The size of the ground state of the Debye-screened Cornell potential for bottomonium, from energies alone

In the continuum in three dimensions, H = −0.2∇² + V(r), in GeV and GeV⁻¹, for two quarks of mass 5, with V(r) = −0.5e^(−0.2r)/r + (1 − e^(−0.2r)). Without its wavefunction, bound the ground state's kinetic energy ⟨T⟩, ⟨r²⟩, ⟨1/r⟩, the density at the origin, and the polarizability α, defined by the second-order shift −½αF² under a potential Fz. Each gap is relative to the middle of its interval.

Bounds are rounded outwards (lower ones down, upper ones up), and the least transition energy Δ is rounded down. Gaps and other percentages come from the printed numbers.

Validated node counts give −0.0357668 < E < −0.0357667 for the ground state, and put the lowest p level above 0.3943306. So every dipole transition costs at least Δ = 0.430097. The Thomas–Reiche–Kuhn sum Σ(Eₙ − E)|⟨n|z|0⟩|² = 0.2 then gives ⟨r²⟩ ≤ 0.6/Δ ≤ 1.3951 and ⟨T⟩ ≥ 3Δ/4 ≥ 0.32257 (Bertlmann–Martin).

For any f, the ground-state energy E(δ) of H + δf is concave in δ, with slope ⟨f⟩ at 0. So ⟨f⟩ lies between (E(δ) − E)/δ and (E − E(−δ))/δ, which need only lower bounds on E(±δ) and the upper bound on E. A numerical wavefunction was used to choose the size of δ, but any δ gives valid bounds.

For f = T, which changes the mass:
δ | E(δ) above | lower | E(−δ) above | upper | gap
0.1 | 0.00538 | 0.411 | −0.08393 | 0.482 | 16%
0.02 | −0.027038 | 0.436 | −0.044774 | 0.451 | 3.4%
0.004 | −0.0339992 | 0.4418 | −0.0375456 | 0.4448 | 0.68%

For f = r², H − δf is unbounded below, which gives no upper bound:
δ | E(δ) above | lower
0.05 | 0.01892 | 1.09
0.01 | −0.023875 | 1.189
0.002 | −0.0333367 | 1.2150

For f = 1/r:
δ | E(δ) above | lower | E(−δ) above | upper | gap
0.05 | 0.036033 | 1.435 | −0.112522 | 1.536 | 6.8%
0.01 | −0.021016 | 1.475 | −0.050717 | 1.496 | 1.4%
0.002 | −0.0328008 | 1.4829 | −0.0387408 | 1.4871 | 0.28%

For f = V′ = 0.1(5 + r + 2r²)e^(−0.2r)/r²:
δ | E(δ) above | lower | E(−δ) above | upper | gap
0.01 | −0.01418 | 2.15 | −0.05963 | 2.39 | 11%
0.002 | −0.0312817 | 2.242 | −0.0403423 | 2.288 | 2.0%
0.0004 | −0.0348627 | 2.2600 | −0.0366746 | 2.2698 | 0.43%

From ⟨T⟩ ≤ 0.4448, Heisenberg's inequality gives ⟨r²⟩ ≥ 0.45/⟨T⟩ ≥ 1.0116, and its Coulomb version gives ⟨1/r⟩ ≤ √(⟨T⟩/0.2) ≤ 1.4914. The first is exact for a Gaussian and the second for an exponential. At the uncertified true values, ⟨T⟩ ≈ 0.44329, ⟨r²⟩ ≈ 1.2221 and ⟨1/r⟩ ≈ 1.4850, these two inequalities miss by 17% and 0.25%, while the sum rule misses ⟨r²⟩ by 14% and ⟨T⟩ by 27%.

Altogether 1.215 ≤ ⟨r²⟩ ≤ 1.3951. Since α = 2Σ|⟨n|z|0⟩|²/(Eₙ − E), Cauchy–Schwarz with the sum rule gives α ≥ ⟨r²⟩²/0.9 ≥ 1.64 (Kirkwood), and replacing each denominator by Δ gives α ≤ 2⟨r²⟩/(3Δ) ≤ 2.17. By Schwinger's identity, |ψ(0)|² = ⟨V′⟩/(0.8π) is between 0.8992 and 0.9032.

The same steps for other parameters, each with its own small δ:
- V = −0.5e^(−0.1r)/r + 2(1 − e^(−0.1r)) has Δ = 0.46189 and 0.3464 ≤ ⟨T⟩ ≤ 0.4631, so 0.9717 ≤ ⟨r²⟩ ≤ 1.3, which miss the uncertified 1.1582 by 16% and 12%. Concavity gives ⟨r²⟩ ≥ 1.152, so 1.47 ≤ α ≤ 1.88.
- V = −0.5e^(−0.4r)/r + 0.5(1 − e^(−0.4r)) has Δ = 0.35671 and 0.2675 ≤ ⟨T⟩ ≤ 0.4024, so 1.118 ≤ ⟨r²⟩ ≤ 1.683, which miss the uncertified 1.3972 by 20% and 20%. Concavity gives ⟨r²⟩ ≥ 1.384, so 2.12 ≤ α ≤ 3.15.
- V = −0.5e^(−0.8r)/r + 0.25(1 − e^(−0.8r)) has Δ = 0.15521 and 0.1164 ≤ ⟨T⟩ ≤ 0.2983, so 1.508 ≤ ⟨r²⟩ ≤ 3.866, which miss the uncertified 2.1129 by 29% and 83%. Concavity gives ⟨r²⟩ ≥ 2.098, so 4.89 ≤ α ≤ 16.7.